A two-dimensional exciton in a trap: a lower bound from the local energy, built term by term

Particles 1 and 2 move in the xy plane with masses 1 and 1 and charges −1 and 1, around a fixed centre. The distances of 1 and 2 from the centre are a and b, and from each other u. Throughout, ∇² stands for Σ∇ᵢ²/mᵢ and ∇f·∇g for Σ∇ᵢf·∇ᵢg/mᵢ, summed over the moving particles. Harmonic traps of frequencies 3 and 8 pull 1 and 2 towards the centre. E is the ground-state energy. In units with ħ = 1, in which the Coulomb energy of unit charges at unit distance is 1,
  H = −∇²/2 + V, with V = −1/u + 9a²/2 + 32b².
A large variational calculation gives E ≈ 7.94433 (computed). The task is to prove a lower bound without a basis set.

The configurations are |a − b| ≤ u ≤ a + b. The cosines of the triangle's angles at 1, 2 and the centre are c₁ = (a² + u² − b²)/(2au), c₂ = (b² + u² − a²)/(2bu) and c = (a² + b² − u²)/(2ab). The lowest state is unique and has no nodes, so it is a function of a, b and u. With Δ = ∇²,
  |∇a|² = 1, |∇b|² = 1, |∇u|² = 2, ∇a·∇b = 0, ∇a·∇u = c₁, ∇b·∇u = c₂, Δa = 1/a, Δb = 1/b, Δu = 2/u.

The local energy of φ = exp(−S) is
  W = Hφ/φ = V + ΔS/2 − |∇S|²/2.
For any state ψ of this form, integration by parts gives ⟨ψ|H − W|ψ⟩ = ∫|∇ψ − ψ∇φ/φ|²/2 ≥ 0, so E ≥ inf W (Barta's inequality). Here S must be finite inside the region. It may have cusps, but no kink across a surface, which would add a delta function to W. W is concave in the coefficients of S, so optimizing them is a convex problem with one constraint for each configuration, and only a few constraints are active. Adding a multiple of f to S changes W at the rate Δf/2 − ∇S·∇f. It can raise the best bound by at most its coefficient times the sum of these rates, weighted by the active constraints' Lagrange multipliers. Limits are for ε → 0⁺. Where W diverges, the constraint is that its leading coefficient is not negative, and the rates are those of that coefficient. The rates use the printed coefficients. Multipliers and optimized values are only computed. The multipliers add up to 1, apart from those where W diverges, and negligible ones are left out. “Proved” means that W ≥ the bound, with its denominators cleared, was verified rigorously for all configurations by Bernstein subdivision. Proved bounds are rounded down, and the gaps and their percentages come from the bounds and E as printed.

Start with S = αu + βa² + γb², for which
  W = (α − 1)/u − α² + 2β + 2γ + (9 − 4β²)a²/2 − 2αβac₁ + 2(16 − γ²)b² − 2αγbc₂.
With γ = 3.3, β = 1 and α = 1, E ≥ 6.13 is proved, which leaves a gap of 1.8 to the computed E.
At the optimum, the active constraints are:
  (1) a = 0.49, b = 0.32, u = 0.81 (in line on opposite sides of the centre): multiplier 1
  (2) a = ε, b = 2ε, u = ε (both at the centre, in line on the same side of the centre): εW → α − 1, multiplier 3.9

Each new term comes from a scan of simple ones, with constants sized from the variational wave function. Every candidate in turn is added, with all the coefficients roughly optimized, and one is picked by how much of the gap it closes, with a penalty for a long Δf. The other candidates shown are sampled afterwards, favouring those that gain, but leaving out any that beat it or nearly tie. Pairs of the candidates shown are tried too, though some may be skipped. A pair is kept only if it looks clearly better than those tried that include the term picked and have no tiny coefficient. The search also tries dropping a term that it added earlier, or changing any constant in it. These tries are reported only when they are adopted.

Round 1. About 190 candidates are tried for a term δf, including these:
  f = u², Δf = 8.
  f = ln(0.5 + a), Δf = 2/(a(1 + 2a)²). It makes εW → δ at a = ε, b = 0.5 + ε, u = 0.5, so δ ≥ 0.
  f = ln(0.2 + a), Δf = 5/(a(1 + 5a)²). It makes εW → 5δ/2 at a = ε, b = 0.5 + ε, u = 0.5, so δ ≥ 0.
  f = (b − u)²/(2 + b + u), Δf = 2(b − u)/(b(2 + b + u)) − 4(b − u)/(u(2 + b + u)) + 2(3 − 2c₂)/(2 + b + u) − (b − u)²/(b(2 + b + u)²) − 2(b − u)²/(u(2 + b + u)²) + 4(b − u)/(2 + b + u)² + 2(3 + 2c₂)(b − u)²/(2 + b + u)³. It makes εW → −11δ/50 at a = 0.5 + ε, b = ε, u = 0.5, so δ ≤ 0.
  f = u²/(2 + a + b)², Δf = 8/(2 + a + b)² − 2u²/(a(2 + a + b)³) − 2u²/(b(2 + a + b)³) − 8u(c₁ + c₂)/(2 + a + b)³ + 12u²/(2 + a + b)⁴. It makes εW → −2δ/125 at a = 0.5 + ε, b = ε, u = 0.5, so δ ≤ 0.
With all the coefficients optimized again:
  f | rates at (1), (2) | weighted sum | best δ | bound
  u² | −4.2, 0 | −4.2 | −0.31 | 7.31
  ln(0.5 + a) | −1.5, 1 | 2.4 | no gain (meaning under about 1% of what is left to gain)
  ln(0.2 + a) | −2.4, 2.5 | 7.4 | no gain
  (b − u)²/(2 + b + u) | −0.33, 0 | −0.33 | −0.74 | 6.39
  u²/(2 + a + b)² | −0.62, 0 | −0.62 | −1.4 | 6.89
Keep u², so that S = αu + βa² + γb² + δu².
With δ = −0.3, γ = 3.7, β = 1.6 and α = 1, E ≥ 7.29 is proved, which leaves a gap of 0.65.
At the optimum, the active constraints are:
  (1) a = 0.132, b = 0.303, u = 0.435 (in line on opposite sides of the centre): multiplier 0.908
  (2) a = 0.8, b = 0.08, u = 0.88 (in line on opposite sides of the centre): multiplier 0.09
  (3) a = 12.3, b = 3.6, u = 8.7 (in line on the same side of the centre): multiplier 0.002
  (4) a = ε, b = 2ε, u = ε (both at the centre, in line on the same side of the centre): εW → α − 1, multiplier 1.9

Round 2. About 190 candidates are tried for a term ηf, including these:
  f = ln(0.2 + a² + b² + u²), Δf = 20(4 + 15a² + 15b²)/(1 + 5a² + 5b² + 5u²)².
  f = ln(0.2 + b² + u²), Δf = 20(3 + 5a² + 5b²)/(1 + 5b² + 5u²)².
  f = (b − u)²/(0.2 + a)², Δf = 2(b − u)/(b(0.2 + a)²) − 4(b − u)/(u(0.2 + a)²) + 2(3 − 2c₂)/(0.2 + a)² − 2(b − u)²/(a(0.2 + a)³) + 8c₁(b − u)/(0.2 + a)³ + 6(b − u)²/(0.2 + a)⁴. It makes εW → −50η/49 at a = 0.5 + ε, b = ε, u = 0.5, so η ≤ 0.
  f = ln(3 + a + b + u), Δf = 1/(a(3 + a + b + u)) + 1/(b(3 + a + b + u)) + 2/(u(3 + a + b + u)) − 2(2 + c₁ + c₂)/(3 + a + b + u)². It makes εW → η/8 at a = 0.5 + ε, b = ε, u = 0.5, so η ≥ 0.
With all the coefficients optimized again:
  f | rates at (1), (2), (3), (4) | weighted sum | best η | bound
  ln(0.2 + a² + b² + u²) | −2.4, −5.5, −4.8, 0 | −2.7 | no gain
  ln(0.2 + b² + u²) | −5.1, −4.9, −3.3, 0 | −5.1 | −0.046 | 7.40
  (b − u)²/(0.2 + a)² | −4.8, −10, 2.7, 0 | −5.3 | no gain
  ln(3 + a + b + u) | −0.41, −0.21, −2.5, 0.58 | 0.71 | no gain
Keep ln(0.2 + b² + u²), so that S = αu + βa² + γb² + δu² + η ln(0.2 + b² + u²).
With η = −0.05, δ = −0.23, γ = 3.81, β = 1.567 and α = 1.04, E ≥ 7.38 is proved, which leaves a gap of 0.56.
At the optimum, the active constraints are:
  (1) a = 0.063, b = 0.235, u = 0.172 (in line on the same side of the centre): multiplier 0.39
  (2) a = 0.219, b = 0.442, u = 0.223 (in line on the same side of the centre): multiplier 0.37
  (3) a = 1.05, b = 0.122, u = 1.172 (in line on opposite sides of the centre): multiplier 0.24
  (4) a = 1.6/ε, b = 0.6/ε, u = 1/ε (both far away, in line on the same side of the centre): ε²W → −5.12β² − 6.4βδ − 0.72γ² + 2.4γδ − 4δ² + 23.04, multiplier 0.013

Round 3. About 190 candidates are tried for a term ζf, including these:
  f = (b − u)²/(1 + a)², Δf = 2(b − u)/(b(1 + a)²) − 4(b − u)/(u(1 + a)²) + 2(3 − 2c₂)/(1 + a)² − 2(b − u)²/(a(1 + a)³) + 8c₁(b − u)/(1 + a)³ + 6(b − u)²/(1 + a)⁴. It makes εW → −2ζ/9 at a = 0.5 + ε, b = ε, u = 0.5, so ζ ≤ 0.
  f = bu/(a + b + u), Δf = −(a⁴ − 2a²b² + 2a²bu − 2a²u² − 2ab³ − au³ − b⁴ + 2b³u)/(abu(a + b + u)²). It makes εW → ζ/4 at a = 0.5 + ε, b = ε, u = 0.5, and εW → −ζ/8 at a = ε, b = 0.5 + ε, u = 0.5, so ζ = 0.
  f = ln(0.2 + a² + b² + u²).
  f = 1/(3 + a + b + u), Δf = −1/(a(3 + a + b + u)²) − 1/(b(3 + a + b + u)²) − 2/(u(3 + a + b + u)²) + 4(2 + c₁ + c₂)/(3 + a + b + u)³. It makes εW → −ζ/32 at a = 0.5 + ε, b = ε, u = 0.5, so ζ ≤ 0.
  f = ln(0.2 + a² + u²), Δf = 20(3 + 5a² + 5b²)/(1 + 5a² + 5u²)².
With all the coefficients optimized again:
  f | rates at (1), (2), (3), (4) | weighted sum | best ζ | bound
  (b − u)²/(1 + a)² | 0.29, −0.81, −2.7, 0 | −0.83 | −0.023 | 7.41
  ln(0.2 + a² + b² + u²) | 16, 1.4, −6.3, 0 | 5.2 | 0.056 | 7.55
  1/(3 + a + b + u) | −0.79, 0.096, 0.22, 0 | −0.22 | −0.63 | 7.43
  ln(0.2 + a² + u²) | 20, 13, −6.9, 0 | 11 | 0.028 | 7.51
Keep ln(0.2 + a² + b² + u²), so that S = αu + βa² + γb² + δu² + η ln(0.2 + b² + u²) + ζ ln(0.2 + a² + b² + u²).
With ζ = 0.06, η = −0.1, δ = −0.26, γ = 3.8, β = 1.56 and α = 1.025, E ≥ 7.53 is proved, which leaves a gap of 0.41.

So far, S = 1.025u + 1.56a² + 3.8b² − 0.26u² − 0.1 ln(0.2 + b² + u²) + 0.06 ln(0.2 + a² + b² + u²)
gives E ≥ 7.53. The gap is 23% of the first one. Optimized, all the terms give 7.55, and leaving out one that was added earlier would give:
  without u²: 6.71
  without ln(0.2 + b² + u²): 7.31

The search went further. Those steps are left out, as each gained little or was not proved, but they did lead to a better bound. The best one proved is E ≥ 7.57, which leaves a gap of 0.37, and comes from
  S = u + 1.57a² + 3.8b² − 0.24u² − 0.09 ln(0.2 + b² + u²) + 0.05 ln(0.2 + a² + b² + u²) − 0.04(b − u)²/(1 + a)².